Boundary terms in a cluster bound for the attractive Hubbard model on the honeycomb lattice at n = 1/2

Spin-½ electrons move on an infinite two-dimensional lattice with sites A and B in each cell. Each cell's bonds, with the far end's cell offset in brackets, are A–B, B–A(1,0), B–A(0,1). Each site has three bonds.

  H = −Σ_bonds t T_ij + Σ_sites U d_i,

with T_ij = Σ_σ (c†_iσ c_jσ + h.c.), n_i = n_i↑ + n_i↓ and d_i = n_i↑ n_i↓. Here t = 1 and U = −6. There are n = 1/2 electrons per site, or 1 per cell, and e is the ground-state energy per site.

Take the cluster A01 B01 A02 B10 A11 B11, with sites numbered 1 to 6 in that order. Sites are named by position, so B10 is site B of cell (1,0). Which equalities between the means of equivalent operators raise its lower bound on e most, once the weights of H's own terms are optimized?

Bounds are rounded outwards (lower ones down, upper ones up). Gaps and percentages come from the printed numbers.

Averaging a ground state over the lattice's symmetries keeps its energy and gives equivalent terms equal means. All sites are equivalent. So if a cluster operator h has the same total coefficient, for each type of term, as one cell of H − μ Σ n_i, then 2e − μ = ⟨h⟩, which is at least the lowest level λ of h over all sectors of particle number and Sᶻ. Each bound has its own best μ, and a cluster's means refer to a mixture of the lowest states of h with the right density. The cluster has the bonds 12 23 25 45 56. Equal weights give
  h = −0.6(T_12 + T_23 + T_25 + T_45 + T_56) − 2(d_1 + d_2 + d_3 + d_4 + d_5 + d_6) − μ[(1/3)(n_1 + n_2 + n_3 + n_4 + n_5 + n_6)],
and e ≥ −2.2752 at μ ≈ −3.86. The largest sector has 400 states. Some of the means that should agree are (uncertified)
  d_1 0.080, d_2 0.355;
  T_12 0.805, T_25 0.924;
  n_1 0.266, n_2 0.969.
The optimized weights, at μ = −3.77, round to
  h = −1.87(T_12 + T_23 + T_45 + T_56)/4 − 1.13 T_25 − 1.45(d_1 + d_3 + d_4 + d_6)/4 − 10.55(d_2 + d_5)/2 + 1.1(n_1 + n_3 + n_4 + n_6)/4 + 6.44(n_2 + n_5)/2.
With 0, 1, 2, … electrons the lowest levels are about 0.00, 0.06, −0.274, −0.17, −0.272, −0.09, −0.15, 0.05, −0.003, 0.67, 0.80, 2.80, 3.08. The proved minimum gives e ≥ [−0.2745 − 3.77]/2 ≥ −2.0223. A separate certificate, not shown, has less rounded coefficients, and its own minimum over all particle numbers gives −2.0217.

Upper bounds come from trial states. Uncorrelated sites, filled at random so as to minimize just the on-site terms, have energy −1.5. A BCS state (on-site pair amplitudes up to 0.37) gives e ≤ −1.8502. Separate strips holding 11/12 of the bonds, in matrix-product states of bond dimension 120, give e ≤ −1.8628. A gap is the distance from a lower bound to −1.8628, relative to the energy −1.5 + 1.8628 = 0.3628 gained over the uncorrelated sites.

If operators F and G are equivalent in the lattice, a multiple of F − G may be added to h, and the best one forces ⟨F⟩ = ⟨G⟩. Below, operators are averaged over the permutations generated by (4 6), (1 3) and (1 4)(2 5)(3 6). We write P_ij = c†_i↑ c†_i↓ c_j↓ c_j↑ + h.c., X_ij = Σ_σ (c†_iσ c_jσ + h.c.) n_i,−σ, Y_ij = Σ_σ (c†_iσ c_jσ + h.c.)(n_i,−σ − n_j,−σ)² and R_kij = c†_k↑ c†_k↓ (c_i↓ c_j↑ + c_j↓ c_i↑) + h.c. For the five types of operator whose means disagree most, among simple ones on up to three orbitals, imposing just the most violated relation gives
  Y_13 − Y_15, with mean 0.418: e ≥ −1.9986;
  T_13 − T_15, with mean 0.412: e ≥ −2.0018;
  X_13 − X_15, with mean 0.201: e ≥ −2.0026;
  n_2 T_46 − n_1 T_35, with mean 0.184: e ≥ −2.0157;
  P_13 − P_15, with mean 0.162: e ≥ −2.0103.
Each step below makes such trials and keeps the best, reoptimizing all coefficients. An arrow is a translation, and ~ another symmetry.
step | F | G | their sites | ⟨F⟩, ⟨G⟩ before | both after | lower bound | its rise as a share of the starting gap
1 | Y_13 | Y_15 | A01 A02 ~ A01 A11 | 0.597, 0.179 | 0.216 | −1.9986 | 15%
2 | R_245 | R_125 | B01 B10 A11 ~ A01 B01 A11 | 0.169, 0.118 | 0.142 | −1.9940 | 2.9%
3 | P_13 | P_15 | A01 A02 ~ A01 A11 | 0.309, 0.191 | 0.191 | −1.9900 | 2.5%
4 | X_24 | X_13 | B01 B10 ~ A01 A02 | 0.121, 0.092 | 0.120 | −1.9893 | 0.4%
5 | X_13 | X_15 | A01 A02 ~ A01 A11 | 0.120, 0.100 | 0.114 | −1.9876 | 1.1%
6 | T_13 | T_15 | A01 A02 ~ A01 A11 | 0.417, 0.375 | 0.375 | −1.9855 | 1.3%
7 | R_213 | R_215 | B01 A01 A02 ~ B01 A01 A11 | 0.199, 0.178 | 0.184 | −1.9849 | 0.4%
8 | d_1 T_25 | d_1 T_23 | A01 B01 A11 ~ A01 B01 A02 | 0.054, 0.032 | 0.051 | −1.9835 | 0.9%
9 | X_12 | X_25 | A01 B01 ~ B01 A11 | 0.243, 0.231 | 0.232 | −1.9817 | 1.1%

At step 2 the largest mismatch, 0.097 between P_13 and P_15, would have gained 0.0022, against 0.0046 for the one kept.

Optimizing the weights of H's terms imposes 3 relations and gives −2.0217. Whole families, with S_i the spin at i and S_ij = ½ c†_i σ c_j + h.c. (σ being the Pauli matrices), add to that:
family | more relations | lower bound | share of that gap closed
+ S_k·S_ij | 4 | −1.9951 | 17%
+ R_kij | 4 | −1.9959 | 16%
+ Y_ij | 2 | −1.9979 | 15%
+ S_i·S_j | 2 | −1.9996 | 14%
+ X_ij | 4 | −2.0005 | 13%
+ T_ij | 1 | −2.0018 | 13%
+ P_ij | 2 | −2.0086 | 8.2%
+ d_k T_ij | 4 | −2.0095 | 7.7%
+ n_k S_i·S_j | 4 | −2.0113 | 6.5%
+ n_k T_ij | 4 | −2.0122 | 6.0%
+ d_k S_i·S_j | 4 | −2.0152 | 4.1%
+ n_i d_j | 4 | −2.0164 | 3.3%
+ n_i n_j | 2 | −2.0181 | 2.3%
+ d_i d_j | 2 | −2.0183 | 2.1%
+ n_k n_i n_j | 1 | −2.0197 | 1.3%
+ the families on up to two orbitals together | 19 | −1.9822 | 25%
+ the families on up to three orbitals together | 44 | −1.9770 | 28%
The first eight families' largest mismatches at the optimized weights are S_1·S_25 −0.027 against S_1·S_23 −0.084; R_213 0.280 against R_215 0.168; Y_13 0.597 against Y_15 0.179; S_1·S_5 −0.008 against S_1·S_3 −0.051; X_13 0.295 against X_15 0.094; T_13 0.759 against T_15 0.347; P_13 0.339 against P_15 0.177; d_2 T_46 0.087 against d_1 T_35 0.020.
The last row took 3 s from a warm start, and the nine chosen relations reach 89% of its gain over their starting point.

The gap 0.1142 of the best bound splits among the terms of H by the difference of their uncertified means:
term | coefficient per site | mean in the bound | in the best trial state | part of the gap
d_i | −6 | 0.1775 | 0.2022 | −0.148
T_ij | −1.5 | 0.6080 | 0.4332 | 0.262

Result: −1.9770 ≤ e ≤ −1.8628, a gap of 31%. The lower bound comes from adding the families on up to three orbitals together, by a separate certificate that is not shown. The best mean-field energy found, −1.8502, is too high by 0.0126 to 0.1268.